Random springs in a harmonic checkerboard lattice: the zero-point energy

Atoms of mass 1 on the infinite checkerboard lattice (a square lattice with both diagonals in every second square) have one displacement x each. A site has 4 square bonds and 2 diagonal bonds. A bond costs ½K(x_i − x_j)², with K = 1 (square) and 1 (diagonal). Independently, with probability 1/2, each bond has its stiffness multiplied by 9.
Bound the quantum ground-state energy per atom, e, with ħ = 1.

Bounds and ranges, including those in percent, are rounded outwards (lower ends down, upper ends up). Gaps and other percentages come from the printed bounds.

Let ξ = 1 or 9 be the factor on a bond's stiffness, so that ξ_k = ⟨ξᵏ⟩ = 5, 41, 365, 3281, 29525. With D the force-constant matrix in mass-weighted coordinates, e = ½ tr √D per atom. This is 1.1861 to 1.1862 if every ξ = 1, and 3.5584 to 3.5585 if every ξ = 9. It is jointly concave in the ξ's and, as a trace norm, jointly convex in their square roots. By Jensen's inequality, the uniform crystal with ξ = 5 gives e ≤ 2.653, and that with ξ = 4 = ⟨√ξ⟩² gives e ≥ 2.372. The latter is also the energy of two pure domains, up to rounding.

At most μ₀ = 1 mode per atom can have ω > 0. The moments μ_k = tr Dᵏ per atom are sums over closed walks on the springs. Staying on one has the weight K(1/m_i + 1/m_j), and stepping to another at the same atom ±K/m. Using one bond j times brings a factor ξ_j:
μ₁ = 6ξ₁ = 30
μ₂ = 12ξ₂ + 30ξ₁² = 1242
μ₃ = 24ξ₃ + 180ξ₁ξ₂ + 108ξ₁³ = 59160
μ₄ = 48ξ₄ + 480ξ₁ξ₃ + 270ξ₂² + 1404ξ₁²ξ₂ + 184ξ₁⁴ = 3041458
μ₅ = 96ξ₅ + 1200ξ₁ξ₄ + 1500ξ₂ξ₃ + 4860ξ₁²ξ₃ + 5400ξ₁ξ₂² + 6160ξ₁³ξ₂ − 680ξ₁⁵ = 164147400

Now 2e sums ω over the modes, and μ_k sums ω²ᵏ. By Hölder's inequality, e ≤ ½√(μ₀μ₁) ≤ 2.7387 and e ≥ ½√(μ₁³/μ₂) ≥ 2.3312. Polynomials that are nonnegative for ω ≥ 0 and have no odd power beyond ω, summed over the modes, do better:
(ω − 4)²(ω − 7)²(ω² + 22ω + 149) = ω⁶ − 158ω⁴ + 13605ω² − 74536ω + 116816 ≥ 0, so 149072e ≤ 116816μ₀ + 13605μ₁ − 158μ₂ + μ₃, or e ≤ 2.6021.
ω(ω − 5)²(ω − 7)²(179ω³ + 4296ω² + 37081ω + 120960) = 179ω⁸ − 27717ω⁶ + 1642929ω⁴ − 56182175ω² + 148176000ω ≥ 0, so 296352000e ≥ 56182175μ₁ − 1642929μ₂ + 27717μ₃ − 179μ₄, or e ≥ 2.4979.

Such polynomials with n double roots need the moments up to μ_2n, and the best roots are Gauss nodes. The moments are exact, from an expansion in the fluctuations of ξ with the listed number of terms.
n | μ_2n/μ_(2n−1) | terms | e ≥ | e ≤ | gap/upper bound | seconds from n − 1 to n
2 | 51.4 | 212 | 2.504 | 2.601 | 3.7% | 0.004
3 | 55.9 | 2206 | 2.546 | 2.583 | 1.4% | 0.01
4 | 58.5 | 21837 | 2.5607 | 2.5780 | 0.67% | 0.08
5 | 60.3 | 210919 | 2.5665 | 2.5761 | 0.37% | 0.8
6 | 61.7 | 2003978 | 2.5693 | 2.5752 | 0.23% | 14
In all, 2.5693 ≤ e ≤ 2.5752.

The random mixture lies 8.3% to 8.6% above two pure domains. At other probabilities, with n = 5:
probability | μ₁ | μ₂ | e ≥ | e ≤ | excess over domains
0.1 | 10.8 | 205.2 | 1.4941 | 1.5082 | 4.9% to 6.0%
0.25 | 18 | 522 | 1.9330 | 1.9470 | 8.6% to 9.5%
0.75 | 42 | 2202 | 3.0974 | 3.1036 | 4.4% to 4.7%
0.9 | 49.2 | 2893.2 | 3.3793 | 3.3842 | 1.7% to 1.9%